Temple and Schur bounds for Fe₄ as a sulfide-bridged cubane

Sites 1, 3, 4 are Fe²⁺ (s = 2); site 2 is Fe³⁺ (s = 5/2). H = Σ J Sᵢ·Sⱼ over 6 bonds (model values, cm⁻¹):
J = 220 on 2–4
J = 200 on 1–2, 2–3
J = 100 on 1–3, 3–4
J = 90 on 1–4
Bound E(S), the lowest energy of total spin S, and find the ground state's spin.

Bounds are rounded outwards (lower ones down, upper ones up), and the squared elements w and the terms of Schur's sum are rounded up. Errors and differences come from the printed numbers.

With S(…) summing spins, H is H₀ = 90 S₁·S₄ + 100 S(1,4)·S₃ + 200 S(1,3,4)·S₂ plus V = 20 S₂·S₄. If S(1,4) and S(1,3,4) have spins a and b, H₀ has Kambe's levels ε = −5 a(a+1) − 50 b(b+1) + 100 S(S+1) − 1715. Also 20 S₂·S₄ ≥ −20×2×(5/2 + 1) = −140.

By Weyl, a sector's nth level is at least its nth ε − 140; ρ is this bound for n = 2. Its first Kambe state has ⟨H⟩ = η ≥ E, where each bond of V adds J × projection factors × the dot product of the groups it joins. V's squared elements w to other states follow from 6j symbols, and only nonzero ones are listed. Temple gives E ≥ η − Σw/(ρ − η) if η < ρ. The Schur complement gives E ≥ L if L < ρ and Σ w/(ε − 140 − L) ≤ η − L.

S = 5/2, 18 multiplets: (a, b) = (4, 5) at ε = −2440, (3, 5) at −2400, (4, 4) at −1940, (3, 4) at −1900, …
  η = −2440 + 20×(11/30)×(−15) = −2550, and ρ = −2540.
  To (3, 5) at −2400: w = 20²×3/4 = 300
  To (4, 4) at −1940: w = 20²×7/8 = 350
  To (3, 4) at −1900: w = 20²×11/8 = 550
  Temple: E ≥ −2550 − 1200/10 ≥ −2670.00, worse than Weyl's −2580.
  Schur: L = −2564.18 works, as 300/24.18 + 350/484.18 + 550/524.18 ≤ 12.407 + 0.723 + 1.05 = 14.18 ≤ 14.18.

S = 3/2, 15 multiplets: (a, b) = (4, 4) at ε = −2440, (3, 4) at −2400, (2, 4) at −2370, (4, 3) at −2040, …
  η = −2440 + 20×(17/40)×(−25/2) = −2546.25, and ρ = −2540.
  To (3, 4) at −2400: w = 20²×2475/1792 < 552.5
  To (4, 3) at −2040: w = 20²×1485/1792 < 331.5
  To (3, 3) at −2000: w = 20²×12375/12544 < 394.7
  Temple: E ≥ −2546.25 − 1278.7/6.25 ≥ −2750.85, worse than Weyl's −2580.
  Schur: L = −2567.86 works, as 552.5/27.86 + 331.5/387.86 + 394.7/427.86 ≤ 19.832 + 0.855 + 0.923 = 21.61 ≤ 21.61.

Diagonalization certifies −2556.0009 ≤ E(5/2) ≤ −2556.0008. Errors from that upper end, relative to η − E ≈ −2550 + 2556.0008 = 6.0008, with Schur and Ritz keeping the lowest Kambe states exactly:
  Weyl: ≥ −2580 (400%)
  Temple: ≥ −2670.00 (1900%)
  1 state: ≥ −2564.18 (136%), ≤ −2550 (100%)
  2 states: ≥ −2556.20 (3.3%), ≤ −2554.64 (23%)
  3 states: ≥ −2556.080 (1.3%), ≤ −2555.28 (12%)
  5 states: ≥ −2556.0015 (0.012%), ≤ −2555.9951 (0.095%)
Second-order perturbation theory, −2550 − 300/40 − 350/500 − 550/540 ≈ −2559.22, is too low by 54% of η − E.

For other spins Weyl gives E(1/2) ≥ −2480 from (4, 3), E(7/2) ≥ −2480 from (4, 6), E(9/2) ≥ −1580 from (4, 6), and no less for the rest. That leaves S = 3/2 and 5/2 open. With every sector diagonalized, E(5/2) ≤ −2556.0008 and any other spin has E ≥ −2555.828, so 5/2 is lowest, by at least 0.1728 cm⁻¹.